The transverse-field Ising model on a 7-site fragment of the face-centred cubic lattice, at Γ = 1.5

With Pauli matrices on 7 sites, H = C − Γ Σ Xᵢ and C = Σ J ZᵢZⱼ over 11 bonds:
J = 2 on 3–4, 3–7, 4–6, 5–6, 6–7
J = 1 on 3–6
J = −1 on 1–3, 2–3, 2–4, 3–5, 4–7
Bound the lowest energy E₀.

Bounds are rounded outwards (lower ones down, upper ones up), and the values g(b) are rounded down before they are summed. Errors come from the printed bounds.

C is least, −10, in 4 configurations, such as {1,3,6} down, which frustrates 2–3, 3–5, 3–6. So −10 − 7×1.5 = −20.5 ≤ E₀ ≤ −10.5, the energy with every X = 1. Give each site half of its bonds' energy, of size at most ½Σ|J|. Xᵢ anticommutes with that, so E₀ ≥ −√(1.5² + 0.5²) − √(1.5² + 1²) − √(1.5² + 1.5²) − √(1.5² + 2.5²) − √(1.5² + 3²) − √(1.5² + 3.5²) − √(1.5² + 4²) ≥ −19.855. That ignores frustration. Sharing out only 0.45C, and bounding the rest by C's minimum, E₀ ≥ −0.55×10 − √(1.5² + 0.225²) − √(1.5² + 0.45²) − √(1.5² + 0.675²) − √(1.5² + 1.125²) − √(1.5² + 1.35²) − √(1.5² + 1.575²) − √(1.5² + 1.8²) ≥ −18.639.

No off-diagonal element is positive, so E₀ ≥ min Hψ/ψ over configurations, for any ψ > 0 (Barta). Take ψ = r^(C/2) with r = 0.786. If flipping site i raises C by 2bᵢ, then Hψ/ψ = Σ g(bᵢ) with g(b) = −b/2 − 1.5×0.786ᵇ, which is at least −4.219 at b = 8, −3.779 at 7, −3.354 at 6, −2.95 at 5, −2.573 at 4, −2.229 at 3, −1.927 at 2, −1.679 at 1, −1.5 at 0, −1.409 at −1, −1.428 at −2, −1.59 at −3, −1.931 at −4, −2.501 at −5, −3.362 at −6, −4.594 at −7, −6.298 at −8. The worst configuration at each value of C:
C | configurations | down spins of the worst | Hψ/ψ
−10 | 4 | {1,3,6} | g(6) + 2g(5) + g(2) + 2g(1) + g(0) ≥ −16.039
−8 | 10 | {3,6} | g(6) + 2g(5) + g(1) + 2g(0) + g(−1) ≥ −15.342
−6 | 12 | {1,6} | g(7) + g(3) + 2g(2) + g(1) + g(−1) + g(−2) ≥ −14.378
−4 | 12 | {2,6} | g(7) + g(3) + 2g(1) + g(0) + 2g(−2) ≥ −13.722
−2 | 12 | {1,2,6} | g(7) + g(3) + g(1) + g(0) + g(−1) + g(−2) + g(−4) ≥ −13.955
0 | 18 | {1,2,3} | g(6) + 2g(1) + 2g(0) + g(−3) + g(−5) ≥ −13.803
2 | 24 | {1,3,4,6} | g(3) + 3g(1) + 2g(−2) + g(−6) ≥ −13.484
4 | 18 | {3,4,6} | g(3) + 2g(1) + g(−1) + g(−2) + g(−4) + g(−6) ≥ −13.717
6 | 8 | {} | g(2) + g(1) + g(−1) + 2g(−2) + g(−3) + g(−7) ≥ −14.055
8 | 4 | {1} | g(2) + 2g(−1) + g(−2) + g(−3) + g(−4) + g(−7) ≥ −14.288
10 | 4 | {1,2,5} | g(1) + g(−1) + g(−2) + 2g(−3) + g(−4) + g(−8) ≥ −15.925
12 | 2 | {1,2} | 2g(−1) + g(−2) + g(−3) + g(−4) + g(−6) + g(−7) ≥ −15.723
So Barta's bound is E₀ ≥ −16.039.

The eigenvector certifies −14.56826 ≤ E₀ ≤ −14.56825. It has mean X ≈ 0.69, and weight ≈ 0.39 on the 4 minima of C. Optimized Barta and Rayleigh bounds, with sizes counted after symmetry, and errors from that upper end relative to the 4.06825 that it gains below −10.5:
  log ψ ∝ C (1 parameter): −16.029 (36%) and −14.350 (5.4%)
  a weight per bond (11 parameters): −15.034 (11%) and −14.512 (1.4%)
  + ZᵢZⱼ at distance 2 (21 parameters): −14.737 (4.1%) and −14.5582 (0.25%)
  + any function of each bᵢ (34 parameters): −14.617 (1.2%) and −14.5663 (0.048%)
Minimizing ⟨H⟩ subject only to ⟨O†O⟩ ≥ 0 needs no enumeration. It gives −15.046 (12%; 70 moments) with O spanned by 1 and single Paulis, −15.044 (12%; 142 moments) with bond ZZ too and −14.5710 (0.068%; 630 moments, 0.1 s) with all bond strings.

The two simple lower bounds at other fields, each retuned, with wC shared out among the sites and the rest bounded by C's minimum:
Γ | w | anticommutation ≥ | r | Barta ≥ | E₀ ≤
0.25 | 0.1 | −11.47 | 0.6 | −10.70 | −10.34
1 | 0.3 | −15.76 | 0.739 | −13.63 | −12.41
3 | 0.9 | −27.28 | 0.864 | −24.57 | −23.16
10 | 1 | −72.29 | 0.9524 | −71.26 | −70.65